Which solvable potential comes closest to the attractive Hellmann potential?

In the continuum in three dimensions, H = −½∇² + V(r) in atomic units, with V(r) = −(1 + e^(−2r))/r. With n radial nodes, bound the levels (n = 1, ℓ = 2), (n = 2, ℓ = 1), (n = 0, ℓ = 4) and (n = 2, ℓ = 3) by pointwise comparison with solvable potentials. Errors, in brackets, are relative to the binding energy.

Bounds are rounded outwards (lower ones down, upper ones up). Errors and the gap come from the printed numbers.

Let U be V plus the centrifugal term. If U − W ≥ c everywhere, min–max puts each level above c plus W's level, and U − W ≤ c puts it below. Each c is proved in interval arithmetic, for rounded parameters. Only some of the forms tried are listed. On each side the last is the best, leaving aside any that barely improves on a simpler one. Errors are measured from the middle of the node count's interval.

For n = 1, ℓ = 2, U = −(1 + e^(−2r))/r + 3/r², and a validated node count gives −0.0312659 < E < −0.0312658.
- The Kratzer form, W = ½[s(s − 1)/r² − b/r], has the level ½[−b²/(2n + 2s)²]. With s = 2.92 and b = 1.95: W = 2.8032/r² − 0.975/r and U − W ≥ −0.000794, tightest at r ≈ 16. Adding ½[−(1.95/7.84)²] ≈ −0.030932 gives E ≥ −0.03173 (1.5%).
- The oscillator form, W = ½[s(s − 1)/r² + b²r²], has the level ½[b(4n + 2s + 1)]. With s = 3 and b = 0.00601: W = 3/r² + 0.00001806005r² and U − W ≤ −0.04958, tightest at r ≈ 30. Adding ½[0.00601·11] ≈ 0.03306 gives E ≤ −0.0165 (47%).
- Coulomb, with s = 3 and b = 2: W = 3/r² − 1/r and U − W ≤ 0, tightest at r = ∞. Adding ½[−(2/8)²] ≈ −0.0312500 gives E ≤ −0.031250 (0.051%).
- From above, the search found no gain from moving s away from 3 in the Coulomb and oscillator forms.
The gap is 1.5%. This is how far the two best curves lie from U:
r | 4.6 | 10 | 22 | 28 | 37
probability inside r | 2% | 15% | 53% | 83% | 98%
Kratzer, below | 0.004638 | 0.000262 | 0.000064 | 0.000152 | 0.000262
Coulomb, above | 0.000022 | 2×10⁻¹⁰ | under 10⁻¹² | under 10⁻¹² | under 10⁻¹²

For n = 2, ℓ = 1, U = −(1 + e^(−2r))/r + 1/r², and a validated node count gives −0.031753 < E < −0.031752.
- Kratzer, with s = 1.86 and b = 1.95: W = 0.7998/r² − 0.975/r and U − W ≥ −0.000781, tightest at r ≈ 16. Adding ½[−(1.95/7.72)²] ≈ −0.031901 gives E ≥ −0.03269 (3.0%).
- Oscillator, with s = 2 and b = 0.00367: W = 1/r² + 0.00000673445r² and U − W ≤ −0.03568, tightest at r ≈ 42. Adding ½[0.00367·13] ≈ 0.02386 gives E ≤ −0.0118 (63%).
- Coulomb, with s = 2 and b = 2: W = 1/r² − 1/r and U − W ≤ 0, tightest at r = ∞. Adding ½[−(2/8)²] ≈ −0.031250 gives E ≤ −0.03125 (1.6%).

For n = 0, ℓ = 4, U = −(1 + e^(−2r))/r + 10/r², and a validated node count gives −0.0200000007 < E < −0.0200000006.
- Kratzer, with s = 4.95 and b = 1.96: W = 9.77625/r² − 0.98/r and U − W ≥ −0.000447, tightest at r ≈ 22. Adding ½[−(1.96/9.9)²] ≈ −0.0195980002 gives E ≥ −0.020046 (0.23%).
- Oscillator, with s = 5 and b = 0.00611: W = 10/r² + 0.00001866605r² and U − W ≤ −0.05013, tightest at r ≈ 30. Adding ½[0.00611·11] ≈ 0.03361 gives E ≤ −0.0165 (18%).
- Coulomb, with s = 5 and b = 2: W = 10/r² − 1/r and U − W ≤ 0, tightest at r = ∞. Adding ½[−(2/10)²] ≈ −0.020000000000 gives E ≤ −0.02000000000 (3.2×10⁻⁶%).

For n = 2, ℓ = 3, U = −(1 + e^(−2r))/r + 6/r², and a validated node count gives −0.0138889842 < E < −0.0138889841.
- Kratzer, with s = 3.94 and b = 1.98: W = 5.7918/r² − 0.99/r and U − W ≥ −0.000121, tightest at r ≈ 42. Adding ½[−(1.98/11.88)²] ≈ −0.013889 gives E ≥ −0.01401 (0.87%).
- Oscillator, with s = 4 and b = 0.0016: W = 6/r² + 0.00000128r² and U − W ≤ −0.02051, tightest at r ≈ 73. Adding ½[0.0016·17] ≈ 0.01360 gives E ≤ −0.0069 (50%).
- Coulomb, with s = 4 and b = 2: W = 6/r² − 1/r and U − W ≤ 0, tightest at r = ∞. Adding ½[−(2/12)²] ≈ −0.0138888889 gives E ≤ −0.013888888 (0.00069%).

By these comparisons, the step from (n = 2, ℓ = 1) up to (n = 1, ℓ = 2) is between −0.0005 and 0.0015, which leaves their order open.